Three qubits on a chain with XY exchange, and one mode with transverse coupling

With Pauli matrices X, Y, Z and an untruncated oscillator a, in units of a's quantum,
H = Z₁ + Z₂ + 2Z₃ + X₁X₂ + Y₁Y₂ + X₂X₃ + Y₂Y₃ + a†a + (0.4(X₁ + X₃) − 0.8X₂)(a + a†).
Bound the ground energy E from below, by sums of squares and by constraints on the ground state's moments.

Bounds are rounded outwards (lower ones down, upper ones up). Gaps and percentages come from the printed numbers, unless stated otherwise.

H is real and commutes with Z₁Z₂Z₃(−1)^(a†a). A Ritz state with up to 16 quanta gives E ≤ −5.86698, which is S ≈ 1.37 below the uncoupled level at −4.494. Dropping the square A†A with A = 0.4(X₁ + X₃) − 0.8X₂ + a leaves −0.96 + Z₁ + Z₂ + 2Z₃ + 1.64(X₁X₂ + X₂X₃) + Y₁Y₂ + Y₂Y₃ − 0.32X₁X₃, so E ≥ −6.5393, a gap of 0.49 S.

Any other squares A†A may be dropped too, if what remains acts on the qubits alone. Letting A combine a, a† and qubit operators of the same symmetry gives −6.0023, closing 80% of that gap. Further terms in A, the best pair first, with the runners-up in brackets:
Z₁Z₂Z₃a and Z₁Z₂Z₃a†: −5.9130, 93% closed (in their place, the pair with Y₁Y₂Z₃a would reach about −5.9142 and that with Z₁Y₂Y₃a −5.9190).
X₁X₃a and X₁X₃a†: −5.9071, 94% closed (in their place, the pair with Y₁Z₂Y₃a would reach about −5.9071 and that with X₂X₃a −5.9077).
Y₁Z₂Y₃a and Y₁Z₂Y₃a†: −5.9020, 95% closed (in their place, the pair with iX₁Y₃a would reach about −5.9038 and that with Z₁Y₂Y₃a −5.9041).

Pruned and rounded, such a certificate is H = R + Σ Qᵢⱼvᵢ†vⱼ, with Q positive semidefinite and given by its lower triangle:
v = (X₁, X₂, iY₂, X₃, iY₁Z₂, iZ₂Y₃, X₁X₂X₃, iX₁X₂Y₃, a, a†),
Q = [0.415; −0.158, 0.754; −0.028, −0.142, 0.038; 0.224, −0.279, 0.028, 0.179; 0.054, 0.296, −0.073, −0.058, 0.154; 0.022, 0.121, −0.03, −0.024, 0.062, 0.027; 0.277, 0.178, −0.082, 0.069, 0.165, 0.068, 0.307; −0.074, −0.374, 0.095, 0.074, −0.193, −0.079, −0.217, 0.252; 0.511, −0.61, 0.058, 0.396, −0.121, −0.05, 0.169, 0.154, 0.889; −0.111, −0.19, 0.058, 0.004, −0.121, −0.05, −0.169, 0.154, 0, 0.111].
Expanding reproduces H's terms with oscillators, here up to adjoints:
X₁a: 0.511 − 0.111 = 0.4
X₂a: −0.61 − 0.19 = −0.8
X₃a: 0.396 + 0.004 = 0.4
a†a: 0.889 + 0.111 = 1
iY₂a: −0.058 + 0.058 = 0
iY₁Z₂a: 0.121 − 0.121 = 0
iZ₂Y₃a: 0.05 − 0.05 = 0
X₁X₂X₃a: 0.169 − 0.169 = 0
iX₁X₂Y₃a: −0.154 + 0.154 = 0
What remains is R = −2.237 + Z₁ + 0.716Z₂ + 1.566Z₃ + 1.178X₁X₂ + 0.408Y₁Y₂ + 0.108Z₁Z₂ − 0.804X₁X₃ − 0.124Y₁Y₃ + 1.004X₂X₃ + 0.758Y₂Y₃ − 0.048Z₂Z₃ + 0.148X₁X₂Z₃ − 0.164X₁Z₂X₃ + 0.386Z₁Y₂Y₃, whose lowest eigenvalue gives E ≥ −6.117. This short version closes 63% of the first gap.

Allowing every A that is linear in the oscillator is the same as minimizing ⟨H⟩ over moments of degree 2 with all ⟨A†A⟩ ≥ 0, and gives −5.9009. An eigenstate also has ⟨[H, O]⟩ = 0, which that optimum violates. Of the most violated cases, these four gain most, with shares from unrounded bounds:
[H, X₂Z₃a] = 0.8Z₃ − 0.4iX₂Y₃ − 0.4X₁X₂Z₃ − 2iY₃a − X₂Z₃a + 2iY₂Z₃a − 2iY₁Z₂Z₃a − 0.8i(X₂Y₃a² + X₂Y₃a†a) has the mean 0.26. Imposed alone, it closes 36% of what is left.
[H, X₁Z₃a] = −0.4Z₃ − 0.4iX₁Y₃ + 0.8X₁X₂Z₃ − X₁Z₃a + 2iY₁Z₃a − 2i(X₁X₂Y₃a − X₁Y₂X₃a + Z₁Y₂Z₃a) − 0.8i(X₁Y₃a² + X₁Y₃a†a) has the mean −0.23. Imposed alone, it closes 33% of what is left.
[H, Y₁Y₂X₃a] = −0.4Y₁Y₂ − 0.8iY₁Z₂X₃ + 0.4iZ₁Y₂X₃ + 2i(Y₁Z₂a − Y₁Z₃a) − 2i(X₁Y₂X₃a + Y₁X₂X₃a) − Y₁Y₂X₃a + 4iY₁Y₂Y₃a − 1.6i(Y₁Z₂X₃a² + Y₁Z₂X₃a†a) + 0.8i(Z₁Y₂X₃a² + Z₁Y₂X₃a†a) has the mean −0.31. Imposed alone, it closes 22% of what is left.
[H, X₂X₃a²] = −0.8X₂a + 1.6X₃a − 0.8X₁X₂X₃a − 2X₂X₃a² + 4iX₂Y₃a² + 2iY₂X₃a² − 2iY₁Z₂X₃a² has the mean −0.66. Imposed alone, it closes 21% of what is left.
A ground state has ⟨O†[H, O]⟩ ≥ 0 as well, since O cannot lower its energy. One case limits the fourth moment:
O = a²: ⟨0.8(X₁a†²a + X₃a†²a) − 1.6X₂a†²a + 2a†²a²⟩ ≤ 0.

In the table O runs over the products whose commutator fits the degree, and ⟨Oᵢ†[H, Oⱼ]⟩ is a positive matrix. A row keeps the bound from a subset of its constraints if that came out higher.
constraints | moments | lower bound | gap/S | time
degree 2: squares | 103 | −5.9009 | 0.025 | 40 ms
and [H, O] | 103 | −5.8717 | 0.0034 | 40 ms
and O†[H, O] | 103 | −5.86786 | 6.4e-4 | 0.2 s
degree 4: squares alone | 251 | −5.9009 | 0.025 | 0.3 s
and O†[H, O] for O = a² | 251 | −5.8747 | 0.0056 | 0.2 s
and [H, O] | 251 | −5.8687 | 0.0013 | 0.2 s
and O†[H, O] | 251 | −5.86786* | 6.4e-4 | 6 s
*Proved, but the solver was too inaccurate to tell whether these constraints give more.
Squares of degree 4 alone gain nothing, as their quartic terms cannot cancel. The solver's residuals are bounded with the ground state's ‖aᵏψ‖ ≤ 1.6ᵏ, which follows from taking those powers for O.

With ⟨H⟩ held below the Ritz bound, the sixth row encloses these moments of the equal mixture of ground states:
moment | first row's optimum (uncertified) | proved
⟨Z₁⟩ | −0.382 | [−0.403, −0.398]
⟨Z₂⟩ | −0.145 | [−0.181, −0.173]
⟨Z₃⟩ | −0.676 | [−0.6834, −0.6826]
⟨X₁X₂⟩ | −0.876 | [−0.863, −0.860]
⟨Y₁Y₂⟩ | −0.294 | [−0.27, −0.25]
⟨X₂X₃⟩ | −0.679 | [−0.6650, −0.6639]
⟨Y₂Y₃⟩ | −0.208 | [−0.189, −0.183]
⟨X₁a⟩ | −1.204 | [−1.21, −1.18]
⟨X₂a⟩ | 1.276 | [1.25, 1.28]